Stark shift of cyclopropyl methyl ketone at 80 kV/cm

Treat cyclopropyl methyl ketone (SMILES CC(=O)C1CC1), with the dihedral O–C–C–H near 180°, as a rigid rotor with principal axes a, b and c, ignoring nuclear spin and any torsion or inversion (whose tunnelling can average away a component of a real dipole). Its calculated dipole (B3LYP/def2-SVPD) is 0.61 D along the a axis and 2.94 D along the b axis. With no angular momentum about the field, a state is a function of the field's direction n = (x, y, z) in the frame (a, b, c). In GHz, with its rounded rotational constants, a coupling of 0.5034 per D·kV/cm and L = −i n×∇ on the unit sphere,

H = 7.19 L_x² + 2.61 L_y² + 2.28 L_z² − 25x − 118y.

Bound its lowest eigenvalue E, and how well 80 kV/cm orients the dipole. All claims are about this model, not about experiment.

Bounds, including derived ones and any figure marked "at least", are rounded outwards (lower ones down, upper ones up), and the field term's minimum is rounded down. Gaps and percentages come from the printed bounds.

The field term alone gives E ≥ −120.620. To use the kinetic energy, take Barta's bound E ≥ min Hψ/ψ with ψ = exp(k·n). The linear part of this local energy is (4.89k_x − 25)x + (9.47k_y − 118)y, when k_z = 0, and the rest is −7.19(n×k)_x² − 2.61(n×k)_y² − 2.28(n×k)_z². Cancelling the linear part, with k ≈ (5.11, 12.5, 0), proves E ≥ −1185, worse than before. The better choice k = (0.7, 2.7, 0) has

Hψ/ψ ≈ −21.577x − 92.431y − 16.621x² + 8.618xy − 1.117y² − 53.694z².

Add 53.7(x² + y² + z² − 1), which is zero, and complete the squares:

37.08(x + 0.1162y − 0.291)² + 52.08(y − 0.8633)² + 0.006z² − 95.654.

Done in exact fractions, this gives E ≥ −95.66.

From above, k = (0.9, 3.5, 0) has |⟨n⟩| = coth 2|k| − 1/(2|k|) = 0.861645, with |k| = 3.61386, and energy (0.861645/3.61386)(2.445·0.9² + 4.735·3.5² − 25·0.9 − 118·3.5). Hence E ≤ −89.53.

For a convergent ladder, keep the spherical harmonics up to J, and within the rest replace the field term by its minimum, about −120.620. That lowers H and leaves only shell J + 1 coupled; higher shells lie above 2.28(J + 2)(J + 3) − 120.620. At J = 0 the coupled levels solve E = −25²/[3(−115.7 − E)] − 118²/[3(−111.1 − E)], the rest of shell 1 lies at −110.8, and the bound is the least of all these.

J | lower | Ritz (upper) | gap/|E| | time
0 | −145 | 0 | 161% | 4 ms
1 | −133 | −65 | 75% | 6 ms
2 | −117 | −83 | 38% | 5 ms
3 | −101 | −88 | 14% | 6 ms
4 | −91.3 | −90.0 | 1.4% | 7 ms
5 | −90.360 | −90.285 | 0.083% | 7 ms
6 | −90.3152 | −90.3105 | 0.0052% | 10 ms
7 | −90.31283 | −90.31259 | 0.00027% | 10 ms
8 | −90.312727 | −90.312717 | 1.1×10⁻⁵% | 10 ms

So the exponentials miss E by 5.9% from below and 0.87% from above, and the ladder passes them at J = 4 and J = 4. Second-order perturbation theory, −(25²/4.89 + 118²/9.47)/3 = −533, is too low by at least 440. Harmonic libration about the field, with quanta 23.45 and 41.07, gives half their sum less 120.620, or −88.36, too high by at least 1.9. Taken alone, the dipole along a gives [−15.209, −15.208] and the dipole along b gives [−87.762, −87.761]; their sum is too low by at least 12.

E is concave in the field, and its slope against the relative field is −√(25² + 118²)⟨cos⟩, for the angle between dipole and field. At 79.2 and 80.8 kV/cm it is at least −89.26864 and −91.35763, against at most −90.31271 midway. So (−89.26864 + 90.31271)/0.01 ≤ √(25² + 118²)⟨cos⟩ ≤ (−90.31271 + 91.35763)/0.01, and for cyclopropyl methyl ketone ⟨cos⟩ lies in [0.86559, 0.86630]. The last Ritz state has ⟨n⟩ = (0.202, 0.842, 0), uncertified, for a dipole along (0.207, 0.978, 0). The next eigenvalue of this H, 4.89 above E without a field, lies in [−67.43167, −67.43145] by the last row's matrices, which is 22.8810 to 22.8813 above it.

Gaps and ratios use the printed bounds unless stated. Intermediate decimals and uncertified values are each rounded from full precision. The comparisons with E use the table's best bounds, which are tighter than the worked exponentials'.